Forces and potentials from energy bounds for ¹A₁, ³T₂ and ¹T₂ in two electrons on charges 3/2, 1, 1, 1 and 1 (centred tetrahedron, R = 2 bohr)

Two electrons move in the continuum around fixed point charges: X(2), X(3), X(4) and X(5) form a regular tetrahedron, at a distance R from X(1) at its centre, where R = 2. In atomic units Ĥ = h₁ + h₂ + 1/r₁₂, with h = −∇²/2 − (3/2)/r_X(1) − 1/r_X(2) − 1/r_X(3) − 1/r_X(4) − 1/r_X(5). Energies omit the Coulomb energy among the centres, 4·(3/2)/2 + 6·1/3.266 ≈ 4.837. The point group is Td, with X(1) at (0, 0, 0) and X(2) at (1.15, 1.15, 1.15) and the others placed by symmetry. In each of the sectors ¹A₁ (totally symmetric), ³T₂ (transforming like z) and ¹T₂, the levels are E₀ ≤ E₁ ≤ …, with each multiplet counted once. What does an enclosure of E₀ prove about the exact state?

Bounds are rounded outwards (lower ones and ρ down, upper ones up), and the factor 2λ + 2c − s is rounded up. Relative widths come from the printed numbers.

Certified lower bounds on the levels of h include −3.1257 (1a₁), −2.1079 (1t₂), −1.8620 (2a₁), −1.4529 (2t₂) and −1.1141 (3t₂). Their sums bound the levels of Ĥ, as the repulsion is positive. Bazley's projection, 1/r₁₂ ≥ (Q r₁₂ Q)⁻¹ with Q spanned by the pairs of 36 orbitals, restores part of it:

sector | some low configurations without repulsion | Bazley's E₀ ≥ | Bazley's E₁ ≥
¹A₁ | (1a₁)² −6.2514, 1a₁ 2a₁ −4.9877, (1t₂)² −4.2158 | −5.4603 | −4.4106
³T₂ | 1a₁ 1t₂ −5.2336, 1a₁ 2t₂ −4.5786, 1a₁ 3t₂ −4.2398 | −4.7732 | −4.1723
¹T₂ | 1a₁ 1t₂ −5.2336, 1a₁ 2t₂ −4.5786, 1a₁ 3t₂ −4.2398 | −4.6916 | −4.1605

A normalized ψ of K correlated Gaussians has λ = ⟨Ĥ⟩ and r = (Ĥ − λ)ψ. Even with half its kinetic energy, h is certified to stay above −4.7. So with T the electrons' kinetic energy and any s > 0, Ĥ + c ≥ (T + s)/2 for c = 9.4 + s/2. Given ρ ≤ E₁ and μ ≥ ⟨r|(Ĥ + c)⁻¹|r⟩, the weighted Temple inequality bounds λ − E₀ by ε = μ(ρ + c)/(ρ − λ). Where Bazley's bound on E₀ is closer, ε is the distance to that. The part χ of ψ orthogonal to the exact state lies above ρ and has ⟨χ|Ĥ − E₀|χ⟩ ≤ ε, so ‖χ‖² ≤ b = ε/(ρ − λ) and ⟨χ|T|χ⟩ ≤ τ = 2ε + (2λ + 2c − s)b. By hydrogen's inequality ⟨χ|1/r|χ⟩ ≤ ‖χ‖‖∇χ‖, its 1/r₁₂ is at most √(bτ), and its Σ1/r over both electrons twice that. For an operator A ≥ 0, √⟨A⟩ obeys the triangle inequality, so the exact mean lies between the two values (√⟨ψ|A|ψ⟩ ± √⟨χ|A|χ⟩)², once the larger is divided by 1 − b. Each step is rounded outwards, with μ covering the rounding of λ, and each ± has one more unit in its last digit for the rounding of the root before it. Each Σ1/r is averaged over equivalent centres.

¹A₁ has ρ = −4.411, s = 2 and c = 10.4. Some smaller bases give:

K | λ | μ | ε | b | τ | √(T in ψ) ± √τ | exact T
8 | −5.4193 | 0.0138 | 0.0410 | 0.0407 | 0.407 | 1.315 ± 0.639 | [0.4, 4.0]
16 | −5.4246 | 0.00212 | 0.0126 | 0.0125 | 0.125 | 1.319 ± 0.355 | [0.9, 2.9]
32 | −5.42540 | 0.000254 | 0.00150 | 0.00148 | 0.0148 | 1.319 ± 0.123 | [1.43, 2.09]

At K = 64 (85 s), λ = −5.425488 and μ = 1.97×10⁻⁵. Rounding up, ε = 0.000117, b = 0.000117/1.014488 = 0.000116, τ = 2·0.000117 + 7.95·0.000116 = 0.00116 and √(bτ) = 0.000367.

A | mean in ψ | its root ± √(bound in χ) | exact mean | relative width
T | 1.74004 | 1.3191 ± 0.0342 | [1.65, 1.84] | 11%
1/r₁₂ | 0.71402 | 0.8450 ± 0.0193 | [0.681, 0.748] | 9.4%
Σ1/r_X(1) | 2.53698 | 1.5928 ± 0.0272 | [2.45, 2.63] | 7.1%
Σ1/r_X(2) | 1.01852 | 1.0092 ± 0.0272 | [0.96, 1.08] | 12%

³T₂ has ρ = −4.173, s = 2 and c = 10.4. Some smaller bases give:

K | λ | μ | ε | b | τ | √(T in ψ) ± √τ | exact T
16 | −4.7658 | 0.00376 | 0.0074 | 0.0125 | 0.131 | 1.379 ± 0.363 | [1.0, 3.1]
32 | −4.76725 | 0.000523 | 0.00549 | 0.00924 | 0.0967 | 1.379 ± 0.312 | [1.1, 2.9]
64 | −4.767454 | 7.77×10⁻⁵ | 0.000814 | 0.00137 | 0.0144 | 1.379 ± 0.121 | [1.58, 2.26]

At K = 128 (110 s), λ = −4.767480 and μ = 1.07×10⁻⁵. Rounding up, ε = 0.000113, b = 0.000113/0.594480 = 0.000191, τ = 2·0.000113 + 9.27·0.000191 = 0.00200 and √(bτ) = 0.000619.

A | mean in ψ | its root ± √(bound in χ) | exact mean | relative width
T | 1.90278 | 1.3794 ± 0.0449 | [1.78, 2.03] | 13%
1/r₁₂ | 0.44408 | 0.6664 ± 0.0250 | [0.411, 0.479] | 15%
Σ1/r_X(1) | 1.97335 | 1.4048 ± 0.0353 | [1.87, 2.08] | 11%
Σ1/r_X(2) | 1.03858 | 1.0191 ± 0.0353 | [0.96, 1.12] | 15%

¹T₂ has ρ = −4.161, s = 2 and c = 10.4. Some smaller bases give:

K | λ | μ | ε | b | τ | √(T in ψ) ± √τ | exact T
16 | −4.6740 | 0.00560 | 0.0176 | 0.0344 | 0.361 | 1.408 ± 0.602 | [0.6, 4.2]
32 | −4.6760 | 0.000895 | 0.0109 | 0.0212 | 0.223 | 1.409 ± 0.474 | [0.8, 3.7]
64 | −4.67640 | 0.000110 | 0.00134 | 0.00260 | 0.0273 | 1.409 ± 0.167 | [1.54, 2.50]

At K = 128 (120 s), λ = −4.676445 and μ = 1.35×10⁻⁵. Rounding up, ε = 0.000164, b = 0.000164/0.515445 = 0.000319, τ = 2·0.000164 + 9.45·0.000319 = 0.00335 and √(bτ) = 0.00104.

A | mean in ψ | its root ± √(bound in χ) | exact mean | relative width
T | 1.98488 | 1.4089 ± 0.0580 | [1.82, 2.16] | 17%
1/r₁₂ | 0.50054 | 0.7075 ± 0.0324 | [0.455, 0.548] | 19%
Σ1/r_X(1) | 2.01802 | 1.4206 ± 0.0458 | [1.89, 2.16] | 13%
Σ1/r_X(2) | 1.03371 | 1.0167 ± 0.0458 | [0.94, 1.13] | 18%

The total energy E is E₀ ∈ [λ − ε, λ] plus the centres' own [4.8371, 4.8372]. The virial theorem gives the force on a uniform stretch, −R dE/dR = E + ⟨T⟩:

state | E | E + ⟨T⟩ | dE/dR | the frame tends to
¹A₁ | [−0.5886, −0.5882] | [1.0614, 1.2518] | [−0.626, −0.530] | expand
³T₂ | [0.0695, 0.0698] | [1.8495, 2.0998] | [−1.05, −0.92] | expand
¹T₂ | [0.1604, 0.1608] | [1.9804, 2.3208] | [−1.17, −0.99] | expand

The exact means are ordered (with overlapping ones in braces) as follows.
T: {¹A₁, ³T₂, ¹T₂}
1/r₁₂: {³T₂, ¹T₂} < ¹A₁
Σ1/r_X(1): {³T₂, ¹T₂} < ¹A₁
Σ1/r_X(2): {¹T₂, ¹A₁, ³T₂}